The monomer–dimer gas on the face-centred cubic lattice with two types of bond

The infinite face-centred cubic lattice has a site at each integer (r₁,r₂,r₃). Sites that differ by (0,1,0), (0,0,1), (1,−1,0) or (1,0,−1) share a bond of type 1, and those that differ by (1,0,0) or (0,1,−1) share a bond of type 2. Dimers cover bonds, no two sharing a site, with activity 2z on type 1 and z on type 2, where z = 2. Bound the pressure p = lim (ln Z)/N per site.

Bounds are rounded outwards (lower ones down, upper ones up), and the gaps between them come from the printed numbers.

By Heilmann–Lieb the matching polynomial's roots are real, with squares x ≤ 4×19 = 76, as a path continues along bonds of total weight at most 19. So p is the mean of g(x) = ½ ln(1 + 2x), whose derivatives alternate in sign. By Godsil, ⟨xᵏ⟩ counts closed walks of length 2k on the tree of self-avoiding paths, each outward step weighted by its activity over z.

From any site, the paths of 1, 2, … steps weigh 20, 364, 6436, 111780, and the closed walks of 2, 4, … steps 20, 20² + 8×2×18 + 4×19 = 764, 20³ + 2×20×364 + 8×2×18² + 4×19² + 6436 = 35624, then 1832740 and 99976360.
With eight rings of 3 bonds per cell, of total weight 32, the mean first departs from that on the tree of all non-reversing paths at k = 3: 35816 − 6×32 = 35624.

For k = 0, 1, …, the moments mₖ = ⟨xᵏ⟩ begin 1, 20, 764, 35624, 1832740, 99976360, 5669639408, 330520507568. The means of (76 − x)xᵏ begin 56, 756, 22440, 874684, 39311880, 1928563952.

A Gauss, Radau or Lobatto rule replaces the spectrum by a few weighted nodes with the same moments up to order K, fixing none, one or both ends of x's range as nodes. The others are the roots of a polynomial that is orthogonal under the weight which vanishes at those ends. The rule integrates a Hermite interpolant of g, whose remainder has one sign, so rules with a node at 0 give lower bounds and the others upper bounds.
K = 1: Lobatto gives (14/19) g(0) + (5/19) g(76), so p ≥ 0.661.
   Gauss gives g(20), so p ≤ 1.857.
K = 2: Radau gives (91/191) g(0) + (100/191) g(191/5), so p ≥ 1.138.
   Radau gives (112/125) g(27/2) + (13/125) g(76) ≈ 1.493 + 0.262, so p ≤ 1.755.
K = 3: Lobatto gives 0.4017 g(0) + 0.5499 g(1870/63) + 0.04839 g(76) ≈ 0 + 1.127 + 0.122, so p ≥ 1.249.
   Gauss, from the roots of 91x² − 5086x + 32196, gives 0.6922 g(7.278) + 0.3078 g(48.61) ≈ 0.950 + 0.706, so p ≤ 1.656.
K = 4: Radau, from the roots of 8049x² − 589879x + 8196499, gives 0.3109 g(0) + 0.4903 g(18.63) + 0.1988 g(54.65) ≈ 0 + 0.893 + 0.467, so p ≥ 1.360.
   Radau, from the roots of 42819x² − 2001104x + 9856719, gives 0.6185 g(5.596) + 0.35724 g(41.138) + 0.02425 g(76) ≈ 0.7734 + 0.7899 + 0.0610, so p ≤ 1.625.

Gaps are relative to the last row's midpoint, p ≈ 1.50.
K | p ≥ | p ≤ | gap/p
5 | 1.396 | 1.587 | 13%
6 | 1.438 | 1.573 | 9.0%
7 | 1.453 | 1.554 | 6.7%
These rules and 7 exact moments took 0.8 s. The Mayer series begins 20 − 764 + 142496/3 − 3665480 ≈ −3.619×10⁶, with growing terms. Over a range of z, K = 7 gives:
z | p ≥ | p ≤
1/2 | 0.942 | 0.966
1 | 1.192 | 1.247
2 | 1.453 | 1.554
4 | 1.720 | 1.879
8 | 1.990 | 2.213
20 | 2.349 | 2.664

The covered share of the sites is ρ = ⟨zx/(1 + zx)⟩. Its derivatives in x alternate too, and the rules without the top node are Padé approximants. These are the first few.
ρ ≤ 20z/(1 + 20z) ≤ 0.9757
ρ ≥ 100z/(5 + 191z) ≥ 0.5167
ρ ≤ (1820z + 32196z²)/(91 + 5086z + 32196z²) ≤ 0.9524
ρ ≥ (160980z + 5648144z²)/(8049 + 589879z + 8196499z²) ≥ 0.6744
K = 7 gives 0.76 ≤ ρ ≤ 0.92. The Bethe approximation, which ignores rings, gives p ≈ 1.5135, and that is not excluded by the bounds.